Ising model on the triangular lattice, with J₁, J₂, J₃ and Y

The infinite triangular lattice consists of the integer points (x, y), with metric R² = x² + xy + y². Each site has a spin σ = ±1, and H = Σ J σᵢσⱼ + Σ Y σᵢσⱼσₖσₗ, counting each pair once, with couplings labelled by symmetry class. Y acts on every image of the centred triangle (1,−1), (−1,0), (0,0), (0,1) (2 per site).

class | R² | example | pairs per site
1 | 1 | (0,0) to (1,0) | 3
2 | 3 | (0,0) to (1,1) | 3
3 | 4 | (0,0) to (2,0) | 3

Bound the ground-state energy per site, E₀, for (J₁, J₂, J₃, Y) = (3, 1, 1, 1), (−3, 1, 2, −1), (3, −1, 1, −1), (12, 1, 4, −2) and (3, 1, 3, −1).

With spatial averages C = ⟨σᵢσⱼ⟩ and U = ⟨σᵢσⱼσₖσₗ⟩, the energy per site is E = 3J₁C₁ + 3J₂C₂ + 3J₃C₃ + 2YU. An inequality that holds in every state of a small cluster can be averaged over all the cluster's symmetry images. That makes it a linear constraint on these moments in any configuration, periodic or not. Below, a, b, c, … are the values on a cluster's sites, in order, and brackets give the classes of their pairs. Each step adds a constraint that the last optimum violates, and minimizes E again. The steps were picked from a wider search, with the final certificate known.

For (3, 1, 1, 1), E = 9C₁ + 3C₂ + 3C₃ + 2U. Term by term, E ≥ −17 at the moments (C₁, C₂, C₃, U) = (−1, −1, −1, −1).
On the equilateral triangle a (0,0), b (1,0), c (0,1) [all pairs in class 1], ⟨(a+b+c)²⟩ = 3 + 6C₁ ≥ 1, as the sum is odd, so L₁ = 1 + 3C₁ ≥ 0. It was −2 at the last optimum; now linear programming gives E ≥ −11 at (−1/3, −1, −1, −1).
On the equilateral triangle a (0,0), b (2,0), c (0,2) [all pairs in class 3], (a+b+c)² ≥ 1 gives L₂ = 1 + 3C₃ ≥ 0. It was −2; now E ≥ −9 at (−1/3, −1, −1/3, −1).
On (2,0), (0,1), (1,2) [all pairs in class 2], (a+b+c)² ≥ 1 gives L₃ = 1 + 3C₂ ≥ 0. It was −2; now E ≥ −7 at (−1/3, −1/3, −1/3, −1).
On the centred triangle a (1,−1), b (−1,0), c (0,0), d (0,1) [ac, bc, cd in class 1; ab, ad, bd in 2; abcd in U], ⟨(1−a)(1−b)(1−c)(1−d) + (1+a)(1+b)(1+c)(1+d)⟩ = 2 + 6C₁ + 6C₂ + 2U, so L₄ = 1 + 3C₁ + 3C₂ + U ≥ 0. It was −2; now E ≥ −5 at (−1/3, 1/3, −1/3, −1).
The certificate is E + 5 = 2L₁ + L₂ + L₄ + (1 + U), in which no term is negative. From above, a search of periodic cells suggests σ = −1 only where x − y ≡ 0, 1 mod 4 (4-site cell). Per cell 8 of 12, 4 of 12 and 8 of 12 pairs are antiparallel, which matches the optimum, so E₀ = −5.
Relative to the ordering energy (a uniformly random configuration’s energy minus this one’s), 5, the gap went 240%, 120%, 80%, 40%, 0, and dropping one constraint reopens it to 80% (L₁), 40% (L₂) or 40% (L₄). For general couplings the multipliers are J₁ − J₂ on L₁, J₃ on L₂, J₂ on L₄ and 2Y − J₂ on (1 + U). Varying Y alone, the proof holds for Y ≥ 1/2.

For (−3, 1, 2, −1), E = −9C₁ + 3C₂ + 6C₃ − 2U. With L₁ to L₄, E ≥ −14 at (1, −1/3, −1/3, 1).
On (0,0), (1,0), (2,0) [ab, bc in 1; ac in 3], (a−b+c)² ≥ 1 gives L₅ = 1 − 2C₁ + C₃ ≥ 0. It was −4/3; now E ≥ −8 at (1/3, −1/3, −1/3, 1).
On the sites of L₄, ⟨(1−a)(1−b)(1+c)(1−d) + (1+a)(1+b)(1−c)(1+d)⟩ = 2 − 6C₁ + 6C₂ − 2U, so L₆ = 1 − 3C₁ + 3C₂ − U ≥ 0. It was −2; now E ≥ −6 at (1/3, 1/3, −1/3, 1).
On a (0,0), b (1,0), c (2,0), d (0,1), e (0,2) [ab, ad, bc, bd, de in 1; be, cd in 2; ac, ae, ce in 3], ⟨(a−b+c−d+e)²⟩ = 5 − 6C₁ − 4C₂ + 6C₃ ≥ 1, so L₇ = 2 − 3C₁ − 2C₂ + 3C₃ ≥ 0. It was −2/3; now E ≥ −26/5 at (1/5, 1/5, −1/3, 1).
On a (0,0), b (1,0), c (2,0), d (−1,1), e (0,1), f (0,2), add these lines, whose means follow the arrows:
  be − (ab + ad + ae + ef) − 2bc → −5C₁
  −bf − 2ce → −3C₂
  2(ac + cf) + af → 5C₃
  −bdef → −U
Over 2⁶ states the least sum is −4, so L₈ = 4 − 5C₁ − 3C₂ + 5C₃ − U ≥ 0. It was −4/15; now E ≥ −36/7 at (5/21, 1/7, −1/3, 5/7).
On a (0,0), b (1,0), c (2,0), d (1,1), e (2,1), f (0,2), g (2,2), add:
  bd + de − 2(ab + bc + cd + ce + eg) − 3df → −11C₁
  be − (bf + ef) − 2(ad + dg) → −5C₂
  2(ac + af + cf + cg + fg) → 10C₃
  −bdef → −U
Over 2⁷ states the least sum is −7, so L₉ = 7 − 11C₁ − 5C₂ + 10C₃ − U ≥ 0. It was −8/21; now E ≥ −5 at (1/3, 0, −1/3, 0).
The certificate is E + 5 = (3/4)L₂ + (13/8)L₆ + (3/8)L₉. Take σ = −1 only where x − y ≡ 0, 1, 2, 3 mod 8 (8-site cell). Per cell 8 of 24, 12 of 24 and 16 of 24 pairs are antiparallel, which matches the optimum, so E₀ = −5.
Relative to the ordering energy, 5, the gap went 180%, 60%, 20%, 4.0%, 2.9%, 0, and dropping one constraint reopens it to 30% (L₂), 60% (L₆) or 2.9% (L₉). For general couplings the multipliers are (2J₁ + 3J₂ + 4J₃ + 2Y)/4 on L₂, (9J₂ + 14Y − 6J₁)/8 on L₆, 3J₂ + 12Y − 3J₁ on L₇ and (6J₁ − 9J₂ − 30Y)/8 on L₉. Varying Y alone, the proof holds for −1 ≤ Y ≤ −9/10.

For (3, −1, 1, −1), E = 9C₁ − 3C₂ + 3C₃ − 2U. With L₁ to L₉, E ≥ −9 at (−1/3, 1, −1/3, 1).
On the centred triangle a (1,−1), b (−1,0), c (0,0), d (0,1), add:
  ac + bc + cd → 3C₁
  −(ab + ad + bd) → −3C₂
  −3abcd → −3U
Over 2⁴ states the least sum is −3, so L₁₀ = 1 + C₁ − C₂ − U ≥ 0. It was −4/3; now E ≥ −19/3 at (−1/3, 1, −1/3, −1/3).
The certificate is E + 19/3 = (7/3)L₁ + L₂ + 2L₁₀ + (1 − C₂). Take σ = +1 only where x − y ≡ 0 mod 3 (3-site √3×√3 cell). Per cell 6 of 9, 0 of 9 and 6 of 9 pairs are antiparallel, which matches the optimum, so E₀ = −19/3.
Relative to the ordering energy, 19/3, the gap went 42%, 0, and dropping one constraint reopens it to 74% (L₁), 16% (L₂) or 42% (L₁₀). As U = −1/3 + (1/3)L₁ − L₁₀ + (1 − C₂), any configuration within ε of E₀ has −1/3 − (1/2)ε ≤ U ≤ −1/3 + ε.

For (12, 1, 4, −2), E = 36C₁ + 3C₂ + 12C₃ − 4U. With L₁ to L₁₀, E ≥ −21 at (−1/3, −1/3, −1/3, 1).
On the sites of L₇, ⟨(a+b+c+d+e)²⟩ = 5 + 10C₁ + 4C₂ + 6C₃ ≥ 1, so L₁₁ = 2 + 5C₁ + 2C₂ + 3C₃ ≥ 0. It was −4/3; now E ≥ −49/3 at (−1/3, 1/3, −1/3, 1/3).
On the centred hexagon a (1,0), b (2,0), c (0,1), d (1,1), e (2,1), f (0,2), g (1,2), add:
  5(ad + bd + cd + de + df + dg) + 2(ab + ac + be + cf + eg + fg) → 42C₁
  ae + af + bc + bg + cg + ef → 6C₂
  2(ag + bf + ce) → 6C₃
  −(adef + bcdg) → −2U
Over 2⁷ states the least sum is −12, so L₁₂ = 6 + 21C₁ + 3C₂ + 3C₃ − U ≥ 0. It was −4/3; now E ≥ −72/5 at (−1/5, 0, −1/3, 4/5).
On a (0,0), b (1,0), c (2,0), d (0,1), e (1,1), f (2,1), g (0,2), k (1,2), add:
  2(ab + ad + ef + ek) + bc + bd + be + ce + cf + de + dg + eg + fk + gk → 18C₁
  bg + cd → 2C₂
  2(ac + ag) + bk + cg + df → 7C₃
  −(befg + cdek) → −2U
Over 2⁸ states the least sum is −7, so L₁₃ = 7 + 18C₁ + 2C₂ + 7C₃ − 2U ≥ 0. It was −8/15; now E ≥ −14 at (−1/3, 2/3, −1/3, 0).
The certificate is E + 14 = (5/4)L₂ + (3/2)L₁₀ + L₁₂ + (3/4)L₁₃. Take σ = −1 only where x − y ≡ 0, 1, 3, 6 mod 8 (8-site cell). Per cell 16 of 24, 4 of 24 and 16 of 24 pairs are antiparallel, which matches the optimum, so E₀ = −14.
Relative to the ordering energy, 14, the gap went 50%, 17%, 2.9%, 0, and dropping one constraint reopens it to 5.1% (L₁₀), 1.0% (L₁₂) or 2.9% (L₁₃). Dropping just L₂ costs nothing. The simpler choice of σ = +1 only where x − y ≡ 0 mod 3 (3-site √3×√3 cell) has moments (−1/3, 1, −1/3, −1/3), so the certificate's nonzero terms are L₁₂ = 4/3 and L₁₃ = 4/3, and it lies 4/3 + (3/4)·(4/3) = 7/3 above the lower bound.

For (3, 1, 3, −1), E = 9C₁ + 3C₂ + 9C₃ − 2U. With L₁ to L₁₃, E ≥ −33/5 at (−2/15, −2/15, −1/3, 1).
On the centred hexagon a (1,0), b (2,0), c (0,1), d (1,1), e (2,1), f (0,2), g (1,2) [ab, ac, ad, bd, be, cd, cf, de, df, dg, eg, fg in 1; ae, af, bc, bg, cg, ef in 2; ag, bf, ce in 3], ⟨(a+b+c+d+e+f+g)²⟩ = 7 + 24C₁ + 12C₂ + 6C₃ ≥ 1, so L₁₄ = 1 + 4C₁ + 2C₂ + C₃ ≥ 0. It was −2/15; now E ≥ −19/3 at (−1/9, −1/9, −1/3, 1).
On a (2,−1), b (0,0), c (1,0), d (2,0), e (0,1), f (1,1), g (2,1), k (0,2), l (1,2), add:
  2(cd + ce + cf + df + ef) + ac + ad + bc + be + dg + ek + fg + fk → 18C₁
  2de + af + bf + cg + ck → 6C₂
  3(ae + bd + dk + eg) + 2(ag + bk + cl) → 18C₃
  −2(abcf + cfgk + defl) → −6U
Over 2⁹ states the least sum is −12, so L₁₅ = 2 + 3C₁ + C₂ + 3C₃ − U ≥ 0. It was −4/9; now E ≥ −50/9 at (−2/9, 1/9, −1/3, 4/9).
On a (1,−1), b (0,0), c (1,0), d (2,0), e (−1,1), f (0,1), g (1,1), k (0,2), add:
  4(bc + bf + cg + fg) + 3(ac + cd + ef + fk) + 2(ab + be + cf + dg + gk) → 38C₁
  4bg + ad + af + ce + ck + df + ek → 10C₂
  4(ag + bd + bk + eg) + 2(ae + dk) → 20C₃
  −(acdf + cefk) → −2U
Over 2⁸ states the least sum is −14, so L₁₆ = 7 + 19C₁ + 5C₂ + 10C₃ − U ≥ 0. It was −4/9; now E ≥ −11/2 at (−1/6, 0, −1/3, 1/2).
The certificate is E + 11/2 = (5/8)L₂ + (1/4)L₁₄ + (15/8)L₁₅ + (1/8)L₁₆. Take σ = −1 only where 2x − y ≡ 0, 1, 3, 4 mod 8 (8-site cell). Per cell 14 of 24, 12 of 24 and 16 of 24 pairs are antiparallel, which matches the optimum, so E₀ = −11/2.
Relative to the ordering energy, 11/2, the gap went 20%, 15%, 1.0%, 0, and dropping one constraint reopens it to 9.1% (L₂), 1.0% (L₁₄), 15% (L₁₅) or 1.0% (L₁₆). The simpler choice of σ = −1 only where x − y ≡ 0, 1 mod 4 (4-site cell) has moments (−1/3, 1/3, −1/3, −1), so the certificate's nonzero term is L₁₅ = 4/3, and it lies (15/8)·(4/3) = 5/2 above the lower bound.

The searches whose results were kept took 1 s.